Six spin-½ electrons on Haldane's sphere at 2l = 13 with Coulomb repulsion, total spin 0

N = 6 spin-½ electrons share the 14 orbitals of one Landau level on a sphere, a finite shell with l = 13/2. That is one flux quantum above the value 2l = (5/2) N − 3 of Halperin's singlet ν = 2/5 state. With n_m the number of pairs of angular momentum 2l − m (spin triplets for odd m, singlets otherwise), and Haldane's pseudopotentials V_m as coefficients,
H = 0.949 n₀ + 0.4835 n₁ + 0.3697 n₂ + 0.3144 n₃ + 0.2809 n₄ + 0.2585 n₅ + 0.2424 n₆ + 0.2306 n₇ + 0.2217 n₈ + 0.2151 n₉ + 0.2102 n₁₀ + 0.2067 n₁₁ + 0.2045 n₁₂ + 0.2034 n₁₃.
These are the rounded values for 1/r (in units of e²/εℓ) in the n = 0 Landau level, with r the chord in magnetic lengths ℓ and radius √(13/2). There is no neutralizing background. Bound the lowest energy E with total spin S = 0.

Bounds are rounded outwards (lower ones down, upper ones up), and the certificate's constant down. Gaps come from the printed numbers, and the shares of the excess are rounded to sum to 100%.

The 14 numbers n_m ≥ 0 sum to 15, of which S(S + 1)/2 + 3N(N − 2)/8 = 9 are triplets. Spread evenly over the pair states they give 5.615, the mean energy of all 41,405 states with S = S_z = 0. The best S = 0 vector in 5,664 occupation states (0.4 s) gives E ≤ 4.210. Gaps to the upper bound are given as shares of the 1.405 gained below that mean.

Minimizing ⟨H⟩ over mean n_m, under conditions that every state obeys, bounds E from below. The rank-k density multipole has the square G_k = 6 + 2 Σ R_k(m) n_m ≥ 0, where the 6j symbol in R_k(m) = 14(−1)^m{13/2 13/2 13−m; 13/2 13/2 k} makes it a polynomial in x = (13 − m)(14 − m)/97.5 − 1: R₁ = x, R₂ = (195 x² + 2 x − 65)/128. The spin density gives G′_k = 18 + 2 (Σ_triplet − 3 Σ_singlet) R_k n_m ≥ 0.
With G₁ alone, the minimum 3.991 has n₄ = 93/17, n₅ = 9 and n₆ = 9/17, where R₁ ≈ −0.077, −0.262, −0.426 and G₁ = 0.
With G₁ and G₂ alone, the minimum 4.130 has n₃ ≈ 4.95, n₄ = 6, n₅ = 45/38 and n₁₃ = 63/22, where R₂ ≈ −0.481, −0.500, −0.408, 1.000 and G₁ = G₂ = 0.
With G₁, …, G₈ alone, the minimum 4.132 has n₃ ≈ 5.11, n₄ = 6, n₅ ≈ 0.814, n₁₁ ≈ 1.62 and n₁₃ ≈ 1.46, where R₇ ≈ −0.353, −0.067, 0.336, 0.238, −1.000 and G₁ = G₂ = G₇ = 0.
Each row gives the bound, and the multipole that its minimum violates most (relative to its constant term), both from unrounded n_m.
conditions | E ≥ | gap | worst multipole | time
G_k, k ≤ 1 | 3.991 | 16% | G₂ = −7.1 | <1 ms
G_k, k ≤ 2 | 4.130 | 5.7% | G₇ = −3.2 | 1 ms
G_k, k ≤ 3 | 4.130 | 5.7% | G₇ = −3.2 | 2 ms
G_k, k ≤ 4 | 4.130 | 5.7% | G₇ = −3.2 | 2 ms
G_k, k ≤ 5 | 4.130 | 5.7% | G₇ = −3.2 | 2 ms
G_k, k ≤ 6 | 4.130 | 5.7% | G₇ = −3.2 | 2 ms
G_k, k ≤ 8 | 4.132 | 5.6% | all ≥ 0 | 4 ms
all G_k, G′_k | 4.132 | 5.6% | all ≥ 0 | 10 ms
Onsager's choice, subtracting the potential's own multipole expansion, gives 3.122 (gap 77%).

A rounded certificate for the full linear program subtracts
0.0768 G₁ + 0.0213 G₂ + 0.0006 G₇ + 0.0015 (triplets − 9)
from H, leaving the constant −0.57870 and pair energies ≥ 0.31409. So E ≥ 15·0.31409 − 0.57870 ≥ 4.132. The best trial state's excess of 0.078 over that sits, by unrounded values, in n₂ (43%), G₂ (24%), n₇ (6%), n₈ (5%), n₁ (4%) and G₇ (4%), with the other 14% in smaller terms.

For cubic O, O†O + OO† has no three-body part, so it constrains the n_m too. Its positivity for O = a†a†a† (T1: 34 blocks up to 5×5, 60 ms) leaves the bound as it is. Adding O = a†a†a (T2: 39 blocks up to 14×14, 0.2 s) gives 4.168 (gap 3.0%). In all, 4.168 ≤ E ≤ 4.210, with the lower bound from the run with T2, whose own certificate isn't printed.

The mean n_m for m ≤ 9 at each optimum, and the structure factor from all the unrounded n_m (uncertified):
m | x | spread evenly | linear program | + T1, T2 | best trial
0 | 0.87 | 1.54 | 0 | 0.00 | 0.0002
1 | 0.60 | 2.47 | 0 | 0.00 | 0.04
2 | 0.35 | 1.31 | 0 | 0.87 | 2.32
3 | 0.13 | 2.08 | 5.11 | 5.98 | 4.00
4 | −0.08 | 1.09 | 6.00 | 2.00 | 1.52
5 | −0.26 | 1.68 | 0.81 | 1.53 | 1.89
6 | −0.43 | 0.86 | 0 | 1.01 | 0.80
7 | −0.57 | 1.29 | 0 | 0.12 | 1.23
8 | −0.69 | 0.63 | 0 | 0.82 | 0.65
9 | −0.79 | 0.89 | 0 | 0.23 | 0.98
G_k/6 for k = 1, …, 12, linear program: 0, 0, 0.07, 3.05, 0.74, 0.64, 0, 1.31, 1.08, 1.40, 0.73, 1.52.
+ T1, T2: 0.00, 0.07, 0.38, 2.06, 1.35, 0.85, 0.54, 0.49, 0.76, 0.81, 1.08, 1.15.
Best trial: 0.01, 0.14, 0.61, 1.46, 1.41, 1.12, 0.88, 0.83, 0.83, 0.86, 0.89, 0.91.

The same conditions, spin by spin:
S | E ≥ | E ≤
0 | 4.168 | 4.210
1 | 4.167 | 4.210
2 | 4.166 | 4.249
3 | 4.178 | 4.275
No spin is excluded for the ground state. A Zeeman term −B S_z forces S = 3 when B > 0.109.